A Delsarte–Yudin test of a cyclic code of length 8 and dimension 8 over GF(2) as a ground state of 1/(r² + 2) on S⁷

N = 256 classical particles lie on the unit sphere in ℝ⁸, and r is the chord between two. The energy E sums 1/(r² + 2) over all 32640 pairs, and E₀ is its minimum. The candidate is the sequences of length 8 over GF(2) that obey the linear recurrence with characteristic polynomial z⁸ + 1, with each symbol replaced by ±1 and the whole vector normalized.

Bounds are rounded outwards (lower ones down, upper ones up). Unlike other decimals, differences from a bound (also as percentages) use its printed value.

Words that differ in w places have the inner product 1 − (1/4)w. The code is linear, and listing it gives each word's partners as 8 at w = 1, 28 at w = 2, 56 at w = 3, 70 at w = 4, 56 at w = 5, 28 at w = 6, 8 at w = 7, 1 at w = 8.

With t = x·y = 1 − r²/2, a pair has f(t) = 1/(4 − 2t). The zonal polynomials of S⁷ are P₁ = t, P₂ = (8t² − 1)/7, P₃ = (10t³ − 3t)/7, P₄ = (40t⁴ − 20t² + 1)/21, P₅ = (56t⁵ − 40t³ + 5t)/21, P₆ = (896t⁶ − 840t⁴ + 180t² − 5)/231, P₇ = (192t⁷ − 224t⁵ + 70t³ − 5t)/33, … Decimals are calculated from unrounded values, and then rounded.
t | partners n | f | P₂ | P₃ | P₄ | P₅
−1 | 1 | 1/6 | 1 | −1 | 1 | −1
−3/4 | 8 | 2/11 | 1/2 | −9/32 | 11/96 | −1/128
−1/2 | 28 | 1/5 | 1/7 | 1/28 | −1/14 | 1/28
−1/4 | 56 | 2/9 | −1/14 | 19/224 | −1/224 | −29/896
0 | 70 | 1/4 | −1/7 | 0 | 1/21 | 0
1/4 | 56 | 2/7 | −1/14 | −19/224 | −1/224 | 29/896
1/2 | 28 | 1/3 | 1/7 | −1/28 | −1/14 | −1/28
3/4 | 8 | 2/5 | 1/2 | 9/32 | 11/96 | 1/128
So E/N = ½ Σ n f = 32521/990. The candidate's structure factors S_k = 1 + Σ n P_k are S₁ = 0, S₂ = 0, S₃ = 0, S₄ = 8/3, S₅ = 0, S₆ = 56/33, S₇ = 0, S₈ = 1451/858, so it's a 3-design. Any configuration's S_k are sums of squares, and for h = Σ c_k P_k,
2E/N = 256c₀ − h(1) + Σ n (f − h) + Σ_(k≥1) c_k S_k.
A bound needs h ≤ f and c₁, c₂, … ≥ 0.

In an ideal 7-design, the 255 partners would have Σt = −1, Σt² = 31, Σt³ = −1, Σt⁴ = 43/5, Σt⁵ = −1, Σt⁶ = 3, Σt⁷ = −1. Gauss quadrature puts them at the roots of 500t⁴ + 420t³ − 145t² − 105t + 2, that is at −0.8967, −0.4711, 0.0186, 0.5092, with weights 2.52, 63.95, 131.7, 56.83. Let h touch f nearby. The divided differences of f at −4/5, −4/5, −1/2, −1/2, 0, 0, 1/2, 1/2 start, order by order, with 5/28, 25/392, 5/196, 1/98, 1/196, 1/392, 1/588, 1/882.
Newton's products expand as
t + 4/5 = 4/5 + P₁
(t + 4/5)² = 153/200 + (8/5) P₁ + (7/8) P₂
(t + 4/5)²(t + 1/2) = 233/400 + (87/50) P₁ + (147/80) P₂ + (7/10) P₃
(t + 4/5)²(t + 1/2)² = 407/800 + (91/50) P₁ + (2093/800) P₂ + (91/50) P₃ + (21/40) P₄
(t + 4/5)²(t + 1/2)²t = 91/400 + (129/125) P₁ + (819/400) P₂ + (2243/1000) P₃ + (273/200) P₄ + (3/8) P₅
(t + 4/5)²(t + 1/2)²t² = 129/1000 + (637/1000) P₁ + (1171/800) P₂ + (507/250) P₃ + (28791/16000) P₄ + (39/40) P₅ + (33/128) P₆
(t + 4/5)²(t + 1/2)²t²(t − 1/2) = 121/8000 + (413/4000) P₁ + (133/400) P₂ + (5369/8000) P₃ + (29631/32000) P₄ + (707/800) P₅ + (693/1280) P₆ + (11/64) P₇
So h = 0.2584636 + 0.1354657 P₁ + (88213/1411200) P₂ + 0.0263604 P₃ + (493/48000) P₄ + (319/88200) P₅ + (33/31360) P₆ + (11/56448) P₇. The slack f − h = (1/882)(t + 4/5)²(t + 1/2)²t²(t − 1/2)²/(2 − t) is nonnegative on [−1, 1). Hence E₀/N ≥ (256c₀ − h(1))/2 ≈ (256 × 0.2584636 − 19519/39200)/2, and
32.8343 ≤ E₀/N ≤ 32.8495.

These bounds differ by 0.0152, which is 14% of the 0.105 saved over random positions. Of the slack, under 0.1% comes from t = −1, under 0.1% from t = −3/4, 0.1% from t = −1/4, 0.3% from t = 1/4, 3.2% from t = 3/4, 90.5% from S₄ and 5.9% from S₆. The candidate is not a ground state: numerical descent reaches a verified E/N ≤ 32.8347, which is below the candidate's E/N by 0.0148, or 97% of the gap. So 32.8343 ≤ E₀/N ≤ 32.8347.

Lower degrees give 31.8 (degree 1, contacts at −0.004), 32.49 (degree 2, contacts at −1, 0.118), 32.795 (degree 3, contacts at −0.363, 0.335), 32.823 (degree 4, contacts at −1, −0.249, 0.402), 32.833 (degree 5, contacts at −0.571, −0.048, 0.486) and 32.834 (degree 6).